Glauber dynamics of the Ising ferromagnet in a field on the square bilayer

Every site of the square bilayer (each site has 4 in-plane bonds and 1 interlayer bond) has a spin + or −. A configuration's weight has a factor 5/4 per in-plane bond with equal spins, 5/3 per interlayer bond with equal spins and 2 per +. At rate 1 each site is redrawn given the rest. Bound the generator's least nonzero decay rate Δ, for all large periodic systems whose sides are multiples of 6 cells.

All bounds and ranges are rounded outwards (lower limits down, upper ones up). The percentage width comes from the printed bounds.

Dobrushin's bound. A one-site difference between two coupled copies heals at rate 1. It spreads to a neighbour no faster than its influence, the total variation by which it changes that neighbour's law. So Δ ≥ 1 − Σ influence. Throughout, outside neighbours are treated as independent, even if shared or adjacent, which only adds cases. A site's law, as one neighbour (the partner) changes, with one row for each value of its odds:
other neighbours | odds +:− without the partner | P(+) if the partner is +, − | influence (decimals rounded up)
in-plane bond:
in-plane +++, interlayer + | 625:96 | 3125/3509, 125/149 | 0.0517
in-plane +++, interlayer − | 75:32 | 375/503, 15/23 | 0.0934
in-plane ++−, interlayer + | 25:6 | 125/149, 10/13 | 135/1937
in-plane ++−, interlayer − | 3:2 | 15/23, 6/11 | 27/253
in-plane +−−, interlayer + | 8:3 | 10/13, 32/47 | 54/611
in-plane +−−, interlayer − | 24:25 | 6/11, 96/221 | 270/2431
in-plane −−−, interlayer + | 128:75 | 32/47, 512/887 | 0.1037
in-plane −−−, interlayer − | 384:625 | 96/221, 1536/4661 | 0.1049
interlayer bond:
in-plane ++++ | 625:128 | 3125/3509, 375/503 | 0.1451
in-plane +++− | 25:8 | 125/149, 15/23 | 640/3427
in-plane ++−− | 2:1 | 10/13, 6/11 | 32/143
in-plane +−−− | 32:25 | 32/47, 96/221 | 0.2465
in-plane −−−− | 512:625 | 512/887, 1536/4661 | 0.2477
With the largest influences rounded up, 1 − (4·0.1111 + 1·0.2477) gives Δ ≥ 0.3079.

Pairs. Minus the generator is a sum H of projectors hₓ = 1 − (conditional average over site x), which commute unless adjacent, so H² ≥ H + Σ{h,h′} over bonds. Also {h,h′} ≥ −c(h + h′), with c the two sites' maximal correlation given the rest. The largest distinct values:
bond | their odds without each other | joint weights | c²
in-plane | 24:25, 24:25 | [[576,480], [480,625]] | 129600²/(1056·1105·1056·1105) = 0.01234
interlayer | 512:625, 512:625 | [[262144,192000], [192000,390625]] | 0.06135
So the largest c on each bond equals the largest influence, and this gains nothing on Dobrushin.

The coefficient of h may depend on the other sites, which h leaves alone. An exact check shows {h,h′} + ah + a′h′ ≥ 0 with these a, listed by the site's odds without its partner, for partner +, −:
in-plane bond: 625:96 → 0.08, 0.01; 75:32 → 0.14, 0.04; 128:75 → 0.14, 0.07; 384:625 → 0.2, 0.06; 25:6 → 0.1, 0.03; 3:2 → 0.16, 0.05; 8:3 → 0.12, 0.04; 24:25 → 0.18, 0.06
interlayer bond: 625:128 → 0.26, 0.04; 25:8 → 0.28, 0.07; 32:25 → 0.32, 0.2; 512:625 → 0.32, 0.33; 2:1 → 0.3, 0.12
Over its bonds, a site's a add up, for example, to 0.01 + 3·0.1 + 0.28 = 0.59 amid in-plane +++−, interlayer +; 2·0.03 + 2·0.12 + 0.3 = 0.6 amid in-plane ++−−, interlayer +; 4·0.14 + 0.04 = 0.6 amid in-plane ++++, interlayer −; 0.04 + 3·0.16 + 0.07 = 0.59 amid in-plane +++−, interlayer −; 2·0.05 + 2·0.18 + 0.12 = 0.58 amid in-plane ++−−, interlayer −; 0.14 + 3·0.04 + 0.32 = 0.58 amid in-plane +−−−, interlayer +; 0.2 + 3·0.06 + 0.2 = 0.58 amid in-plane +−−−, interlayer −. The largest possible sum is 0.6, so Δ ≥ 0.4.

Clusters. A semidefinite program shares the products in H² among the bonds and the connected sets of k sites, so that each set's Σb{h,h′} + Σah is ≥ 0 for every boundary. Then Δ ≥ 1 − Σa, summed over the sets that contain a site.
k | shapes | boundary cases | Δ ≥ (each a constant) | Δ ≥ (each a depends on the neighbours) | unknowns in the latter | seconds
2 | 2 | 51 | 0.308 | 0.440 | 26 | 0.03
3 | 2 | 427 | 0.322 | 0.478 | 107 | 0.7
4 | 7 | 4042 | 0.337 | 0.495 | 299 | 43
Without the positive products of non-neighbours, k = 4 gives 0.455.

Upper bound. Δ ≤ ⟨H²⟩/⟨H⟩ for any test function. Take Σεₓuₓ, with u = 1, −1 on +, − and ε of one sign. With dₓ = hₓuₓ, the ratio is 1 + 2Σ_bonds Re(ε*ε′)⟨dd′⟩/Σ_sites |ε|²⟨d²⟩. Each average lies between its extremes over all boundary conditions of a surrounding patch:
patch | ⟨d²⟩ | ⟨dd′⟩ in-plane | ⟨dd′⟩ interlayer | Δ ≤
10 sites (0.02 s) | 0.527 to 0.789 | −0.0764 to −0.0336 | −0.162 to −0.09 | 0.716
14 sites (0.04 s) | 0.546 to 0.697 | −0.0653 to −0.0352 | −0.144 to −0.093 | 0.665
20 sites (1 s) | 0.554 to 0.65 | −0.0518 to −0.0373 | −0.123 to −0.096 | 0.623
Per cell, the last is 1 + (−8·0.0373 − 2·0.096)/(2·0.65). So 0.495 ≤ Δ ≤ 0.623, a width of 21% of the upper bound.